Random springs in a harmonic chain of fused hexagons: the zero-point energy

Atoms of mass 1 on the infinite chain of fused hexagons (two legs ABAB…, with rungs between the A sites) have one displacement x each. An A site (1/2 of all) has 2 leg bonds and 1 rung bond, and a B site has 2 leg bonds. A bond costs ½K(x_i − x_j)², with K = 1 (leg) and 1 (rung). Independently, with probability 3/4, each rung bond has its stiffness multiplied by 4.
Bound the quantum ground-state energy per atom, e, with ħ = 1.

Bounds and ranges, including those in percent, are rounded outwards (lower ends down, upper ends up). Gaps and other percentages come from the printed bounds.

Let ξ = 1 or 4 be the factor on a rung bond's stiffness, so that ξ_k = ⟨ξᵏ⟩ = 13/4, 49/4, 193/4, 769/4, 3073/4. With D the force-constant matrix in mass-weighted coordinates, e = ½ tr √D per atom. This is 0.730147 to 0.730179 if every ξ = 1, and 0.883929 to 0.883974 if every ξ = 4. It is jointly concave in the ξ's and, as a trace norm, jointly convex in their square roots. By Jensen's inequality, the uniform crystal with ξ = 13/4 gives e ≤ 0.85212, and that with ξ = 49/16 = ⟨√ξ⟩² gives e ≥ 0.84363. Raising one ξ lowers D^(−1/2), and with it the slope of e in any other, so e is also concave in the probability. Two pure domains thus give e ≥ 1/4 × 0.730147 + 3/4 × 0.883929 ≥ 0.84548.

At most μ₀ = 1 mode per atom can have ω > 0. The moments μ_k = tr Dᵏ per atom are sums over closed walks on the springs. Staying on one has the weight K(1/m_i + 1/m_j), and stepping to another at the same atom ±K/m. Using one rung bond j times brings a factor ξ_j:
μ₁ = 2 + ½ξ₁ = 29/8
μ₂ = 6 + 2ξ₁ + ξ₂ = 99/4
μ₃ = 20 + 9ξ₁ + 6ξ₂ + 2ξ₃ = 877/4
μ₄ = 70 + 40ξ₁ + 32ξ₂ + 16ξ₃ + 4ξ₄ = 2133
μ₅ = 252 + 175ξ₁ + 160ξ₂ + 100ξ₃ + 40ξ₄ + 8ξ₅ = 85767/4

Now 2e sums ω over the modes, and μ_k sums ω²ᵏ. By Hölder's inequality, e ≤ ½√(μ₀μ₁) ≤ 0.9520 and e ≥ ½√(μ₁³/μ₂) ≥ 0.6936. Polynomials that are nonnegative for ω ≥ 0 and have no odd power beyond ω, summed over the modes, do better:
(ω − 1.5)²(ω − 3)²(ω² + 9ω + 24.75) = ω⁶ − 27ω⁴ + 379.6875ω² − 820.125ω + 501.1875 ≥ 0, so 1640.25e ≤ 501.1875μ₀ + 379.6875μ₁ − 27μ₂ + μ₃, or e ≤ 0.8710.
ω(ω − 1.5)²(ω − 3)²(44ω³ + 396ω² + 1251ω + 1458) = 44ω⁸ − 1026ω⁶ + 8322.75ω⁴ − 33716.25ω² + 29524.5ω ≥ 0, so 59049e ≥ 33716.25μ₁ − 8322.75μ₂ + 1026μ₃ − 44μ₄, or e ≥ 0.8015.

Such polynomials with n double roots need the moments up to μ_2n, and the best roots are Gauss nodes. The moments are exact, from an expansion in the fluctuations of ξ with the listed number of terms.
n | μ_2n/μ_(2n−1) | terms | e ≥ | e ≤ | gap/upper bound | seconds from n − 1 to n
2 | 9.73 | 25 | 0.813 | 0.869 | 6.4% | 0.002
3 | 10.2 | 50 | 0.8340 | 0.8546 | 2.4% | 0.003
4 | 10.2 | 86 | 0.8372 | 0.8507 | 1.6% | 0.004
5 | 10.3 | 142 | 0.8401 | 0.8490 | 1.0% | 0.005
6 | 10.3 | 220 | 0.8421 | 0.8477 | 0.66% | 0.005
8 | 10.3 | 484 | 0.8434 | 0.8468 | 0.40% | 0.007
10 | 10.3 | 1018 | 0.84427 | 0.84629 | 0.24% | 0.01
12 | 10.3 | 2012 | 0.84465 | 0.84609 | 0.17% | 0.01
14 | 10.3 | 3918 | 0.84487 | 0.84594 | 0.13% | 0.04
16 | 10.3 | 7392 | 0.84506 | 0.84585 | 0.093% | 0.07
The moments haven't caught up with the lower bound from uniform crystals, and 0.84548 ≤ e ≤ 0.84585.

The random mixture lies at most 0.044% above two pure domains. At other probabilities, with n = 15 or the domains for the lower bound:
probability | μ₁ | μ₂ | e ≥ | e ≤ | excess over domains
0.1 | 2.65 | 11.1 | 0.74552 (domains) | 0.74589 | at most 0.049%
0.25 | 2.875 | 14.25 | 0.76859 (domains) | 0.76900 | at most 0.054%
0.5 | 3.25 | 19.5 | 0.80703 (domains) | 0.80748 | at most 0.055%
0.9 | 3.85 | 27.9 | 0.86855 (domains) | 0.86893 | at most 0.044%